Lower bounds from spin-reflection positivity for 2-vinylnaphthalene in the Pariser–Parr–Pople model

The molecule is C₁₂H₁₀, with the SMILES C=Cc1ccc2ccccc2c1. Its 12 carbons, numbered in that order, have one π orbital each, and the 13 bonds are 1–2–…–12, 3–12 and 6–11. The Hamiltonian is H = −Σ tᵢⱼhᵢⱼ + U Σ nᵢ↑nᵢ↓ + Σ Vᵢⱼ(nᵢ − 1)(nⱼ − 1), where hᵢⱼ = Σσ (c†ᵢσ cⱼσ + h.c.) hops along a bond. The hopping tᵢⱼ is 2.6 eV on 1–2, 2.2 eV on 2–3, and 2.4 eV on the other bonds, with U = 11.26 eV. The geometry is idealized as flat, with bonds of 1.4 Å, regular rings, radial bonds from the rings and 120° angles in the chains; 1–2–3–12 is trans. The last sum has each pair of atoms once. At r Å apart, Vᵢⱼ is Ohno's form U/√(1 + (Ur/14.4)²) rounded to 0.01 eV, which at the shortest distances gives 7.59 eV at 1.40 Å, 5.25 eV at 2.425 Å and 4.68 eV at 2.80 Å.

E(M) is the lowest energy of this finite lattice model with 12 π electrons and Sᶻ = M, that is, with total spin at least M. We certify these energies and the spin gap.

Bounds are rounded outwards (lower ones down, upper ones up), unless marked ≈. Differences and percentages come from the printed numbers, and errors marked < are rounded up.

Atoms 1, 3, 5, 7, 9 and 11 form one sublattice, against six in the other, and we start from half the difference, M = 0. Exchange particles and holes for the down spins, with a sign on one sublattice. A state becomes a 924×924 matrix W, indexed by the occupations a of six up electrons and b of six down holes. H acts as L(W) = TW + WT + D∘W, where T is the spinless hopping, ∘ multiplies entries, and D(a, b) = ½Σᵢⱼ Vᵢⱼ(aᵢ − bᵢ)(aⱼ − bⱼ) with Vᵢᵢ = 11.26 eV. Moving one electron from atom 1 to 2 costs D = 11.26 − 7.59 = 3.67 eV. The matrix V has no eigenvalue below 1.62 eV, so the cross term −a·Vb is minus a Gram matrix.

Replacing a Hermitian W by |W| can't raise that term and changes no other, so some lowest state has W₀ ⪰ 0 (Lieb). If W ≻ 0 and L(W) ⪰ eW, then E(0) tr(W₀W) = tr(W₀L(W)) ≥ e tr(W₀W). This matrix form of Barta's bound needs only 924×924 factorizations for 853,776 amplitudes. The Hückel levels are ±5.607, ±4.324, ±3.253, ±2.907, ±1.982 and ±1.367 eV. W = 1 has L(W) = 2T, so the lowest six give e ≈ 2×(−19.440) = −38.880 eV. The best determinant found gives −26.62815 eV and a converged Lanczos vector −28.34640 eV. Errors below are measured from the latter, as shares of the correlation energy between the two, 1.71825 eV.

The matrix exp(−βT) is a projected spin-density-wave state, and multiplying its entries by exp(−gD), a Jastrow factor, keeps it positive (β and g are in 1/eV). With tr W² = 1 and δ = 10⁻⁷ added to the diagonal, the largest e and the Rayleigh quotient bracket E(0) (a dash is below −100):

β | g = 0 | g = 0.02 | g = 0.05 | g = 0.07 | g = 0.1
0.3 | [−39, −25.1] | [−31.0, −24.8] | [−30.2, −24.1] | [−30.5, −23.4] | [−31.1, −22.3]
0.5 | [–, −27.0] | [−76, −27.38] | [−31.8, −27.46] | [−29.23, −27.2] | [−30.0, −26.7]
0.7 | [–, −27.0] | [–, −27.63] | [−47, −28.08] | [−31.4, −28.14] | [−30.2, −27.93]
1.5 | [–, −26.5] | [–, −27.3] | [−83, −27.99] | [−66, −28.20] | [−51, −28.21]
3 | [–, −26.5] | [–, −27.2] | [–, −27.96] | [–, −28.18] | [–, −28.20]
10 | [–, −26.5] | [–, −27.2] | [–, −27.96] | [–, −28.18] | [–, −28.20]

The best lower bound here, at β = 0.5 and g = 0.07, errs by 51%, and the best upper bound, at β = 1.5 and g = 0.1, by 7.9%. The latter state's own lower bound is worse than that of W = 1. Lanczos vectors grown from W = 1 needn't be positive, so δ is tuned for their lower bounds.

steps | least eigenvalue of W | δ | E(0) ≥ | error | E(0) ≤ | error
4 | −0.05 | 0.1 | −33.53 | 302% | −21.237 | 414%
8 | −0.01 | 0.1 | −29.70 | 79% | −27.722 | 36%
12 | −0.002 | 0.03 | −30.55 | 128% | −28.330 | 0.95%
16 | −3×10⁻⁴ | 0.003 | −29.49 | 67% | −28.34593 | 0.027%
24 | −10⁻⁵ | 10⁻⁴ | −28.436 | 5.2% | −28.34640 | <0.0006%
32 | −2×10⁻⁶ | 10⁻⁵ | −28.3514 | 0.29% | −28.34640 | <0.0006%

After 82 Lanczos steps, W's eigenvalues begin 0.939, 0.173, 0.146, 0.113 and 0.111, and 18 of the 924 are below 10⁻⁷. With δ = 10⁻⁹ it proves −28.34641 ≤ E(0) ≤ −28.34640 eV, in 7.1 s. Other sectors go the same way.

M | size of W | free electrons | E(M) ≥ | E(M) ≤ | E(M) − E(M − 1)
0 | 924 | −38.880 | −28.3465 | −28.3464 | –
1 | 792 | −36.146 | −25.9537 | −25.9536 | [2.3927, 2.3929]
2 | 495 | −32.182 | −22.7210 | −22.7209 | [3.2326, 3.2328]
3 | 220 | −26.368 | −18.4004 | −18.4003 | [4.3205, 4.3207]
4 | 66 | −19.862 | −13.5087 | −13.5086 | [4.8916, 4.8918]
5 | 12 | −11.214 | −7.4545 | −7.4544 | [6.0541, 6.0543]
6 | 1 | 0.000 | 0.0000 | 0.0000 | [7.4544, 7.4545]

So the ground state is a singlet, and the lowest state of higher spin is 2.3927 to 2.3929 eV above it, against 2.734 eV for free electrons.